Completing the square for a sextic single well

(a) A particle on the line has H = −d²/dx² + V with V = 4x⁶ − x³/4 + x (ħ²/2m = 1). E₀ is its lowest energy. Bound E₀ from below by factorizing H, and from above by a trial state.
(b) As in (a), with V = 4x⁶ − x³/4 + 4x.
(c) As in (a), with V = 4x⁶ − x³/4 + 9x.

Bounds are rounded outwards (lower ones down, upper ones up). Gaps, and the percentages by which bounds miss, come from the rounded numbers as printed.

(a) For real W(x), integrating ‖ψ′ + Wψ‖² by parts gives H = A†A + U, with A = d/dx + W and U = V + W′ − W². As A†A ≥ 0, E₀ ≥ inf U, and a number lies under U if the difference can be written with no negative term.

With W = ax, U = 4x⁶ − x³/4 − a²x² + x + a, and inf U is largest near a = 1.22. For W = 4x/3,
  W′ = 4/3 and W² = 16x²/9
  U = 4x⁶ − x³/4 − 16x²/9 + x + 4/3
  U − 190/729 = 4x⁶ − x³/4 − 16x²/9 + x + 782/729 = (x + 2/3)²[4x²(x − 2/3)² + (32/9)(x − 539/768)² + 4069/6144] + 5x²/54 ≥ 0
so E₀ ≥ 190/729 > 0.26.

With W = bx³ + ax, U = (4 − b²)x⁶ − 2abx⁴ − x³/4 + (3b − a²)x² + x + a, and inf U is largest near a = 1.33 and b = 1.41. For W = 4x³/3 + 4x/3,
  W′ = 4x² + 4/3 and W² = 16x⁶/9 + 32x⁴/9 + 16x²/9
  U = 20x⁶/9 − 32x⁴/9 − x³/4 + 20x²/9 + x + 4/3
  U − 7/6 = (x + 1/4)²[(20/9)(x² − x/4 − 4/5)² + (5/18)(x + 9/10)² + 11/180] + (1/64)(x + 17/9)² + 43/10368 ≥ 0
so E₀ ≥ 7/6 > 1.16.

With W = kx³ + bx + a, U = (4 − k²)x⁶ − 2bkx⁴ − (2ak + 1/4)x³ + (3k − b²)x² + (1 − 2ab)x + b − a², and inf U is largest near a = 0.176, b = 1.52 and k = 1.19. For W = 5x³/4 + 3x/2 + 1/6,
  W′ = 15x²/4 + 3/2 and W² = 25x⁶/16 + 15x⁴/4 + 5x³/12 + 9x²/4 + x/2 + 1/36
  U = 39x⁶/16 − 15x⁴/4 − 2x³/3 + 3x²/2 + x/2 + 53/36
  U − 17/12 = (x + 1/6)²[(39/16)(x² − x/6 − 3/4)² + (1/24)(x − 41/48)² + 253/18432] + (1/256)(x + 46/27)² + 1831/373248 ≥ 0
so E₀ ≥ 17/12 > 1.41.

Upper bound. The mean energy of any trial state is at least E₀. Take ψ = φ = e^(−5x²/4), so that ψ′/φ = −5x/2. Averaging over the normalized φ², x is Gaussian with mean 0 and variance 1/5, so ⟨x⟩ = 0, ⟨x²⟩ = 1/5, ⟨x³⟩ = 0 and ⟨x⁶⟩ = 3/25. Then
  kinetic = ⟨25x²/4⟩ = 5/4
  potential = ⟨4x⁶ − x³/4 + x⟩ = 12/25
and E₀ ≤ 5/4 + 12/25 = 173/100 = 1.73.

So 1.41 ≤ E₀ ≤ 1.73, a gap of 16% of the zero-point energy (1.99). Numerically (uncertified) E₀ ≈ 1.583. On the same scale the lower bounds 0.26, 1.16 and 1.41 miss it by 66%, 21% and 8.7%, and the upper by 7.4%. In the numerical state, and for the last W, ⟨A†A⟩ makes up 3% of E₀ − 17/12 and ⟨U − 17/12⟩ the other 97%.

(b) With W = ax², U = 4x⁶ − a²x⁴ − x³/4 + (2a + 4)x, and inf U is largest near a = −1.92. For W = −11x²/6,
  W′ = −11x/3 and W² = 121x⁴/36
  U = 4x⁶ − 121x⁴/36 − x³/4 + x/3
  U + 551/1024 = 4x⁶ − 121x⁴/36 − x³/4 + x/3 + 551/1024 = (x + 3/4)²[(x − 3/4)²(4x² + 73/72) + (1/8)(x − 7/4)² + 1/288] + 43x²/576 ≥ 0
so E₀ ≥ −551/1024 > −0.54.

With W = kx³ + bx + a, U = (4 − k²)x⁶ − 2bkx⁴ − (2ak + 1/4)x³ + (3k − b²)x² + (4 − 2ab)x + b − a², and inf U is largest near a = 0.670, b = 1.46 and k = 1.39. For W = 11x³/8 + 23x/16 + 11/16,
  W′ = 33x²/8 + 23/16 and W² = 121x⁶/64 + 253x⁴/64 + 121x³/64 + 529x²/256 + 253x/128 + 121/256
  U = 135x⁶/64 − 253x⁴/64 − 137x³/64 + 527x²/256 + 259x/128 + 247/256
  U − 1037/2048 = (x + 1/2)²[(x − 7/6)²[(135/64)(x + 2/3)² + 5529/14464] + (1/1808)(x + 33/4)²] + 61x²/1024 ≥ 0
so E₀ ≥ 1037/2048 > 0.50.

Upper bound. Take ψ = φ = e^(−3(x + 1/3)²/2), so that ψ′/φ = −3x − 1. Averaging over the normalized φ², x is Gaussian with mean −1/3 and variance 1/6, so ⟨x⟩ = −1/3, ⟨x²⟩ = 5/18, ⟨x³⟩ = −11/54 and ⟨x⁶⟩ = 1403/5832. Then
  kinetic = ⟨9x² + 6x + 1⟩ = 5/2 − 2 + 1 = 3/2
  potential = ⟨4x⁶ − x³/4 + 4x⟩ = 1403/1458 + 11/216 − 4/3 = −1867/5832
and E₀ ≤ 3/2 − 1867/5832 = 6881/5832 < 1.18.

So 0.50 ≤ E₀ ≤ 1.18, a gap of 21% of the zero-point energy (3.19). Numerically (uncertified) E₀ ≈ 0.947. On the same scale the lower bounds −0.54 and 0.50 miss it by 47% and 14%, and the upper by 7.3%. In the numerical state, and for the last W, ⟨A†A⟩ makes up 7% of E₀ − 1037/2048 and ⟨U − 1037/2048⟩ the other 93%.

(c) With W = ax³, U = (4 − a²)x⁶ − x³/4 + 3ax² + 9x, and inf U is largest near a = 2.00. For W = 7x³/4,
  W′ = 21x²/4 and W² = 49x⁶/16
  U = 15x⁶/16 − x³/4 + 21x²/4 + 9x
  U + 29/8 = 15x⁶/16 − x³/4 + 21x²/4 + 9x + 29/8 = (x + 2/3)²[(15/16)x²(x − 2/3)² + (5/6)(x − 49/60)² + 5693/1440] + 2(x + 97/108)² + 11/1458 ≥ 0
so E₀ ≥ −29/8 > −3.63.

Upper bound. Take ψ = φ = e^(−2(x + 1/2)²), so that ψ′/φ = −4x − 2. Averaging over the normalized φ², x is Gaussian with mean −1/2 and variance 1/8, so ⟨x⟩ = −1/2, ⟨x²⟩ = 3/8, ⟨x³⟩ = −5/16 and ⟨x⁶⟩ = 173/512. Then
  kinetic = ⟨16x² + 16x + 4⟩ = 6 − 8 + 4 = 2
  potential = ⟨4x⁶ − x³/4 + 9x⟩ = 173/128 + 5/64 − 9/2 = −393/128
and E₀ ≤ 2 − 393/128 = −137/128 < −1.07.

So −3.63 ≤ E₀ ≤ −1.07, a gap of 55% of the zero-point energy (4.66). Numerically (uncertified) E₀ ≈ −1.367. On the same scale the lower bound misses it by 49%, and the upper by 6.4%. In the numerical state, ⟨A†A⟩ makes up 41% of E₀ + 29/8 and ⟨U + 29/8⟩ the other 59%.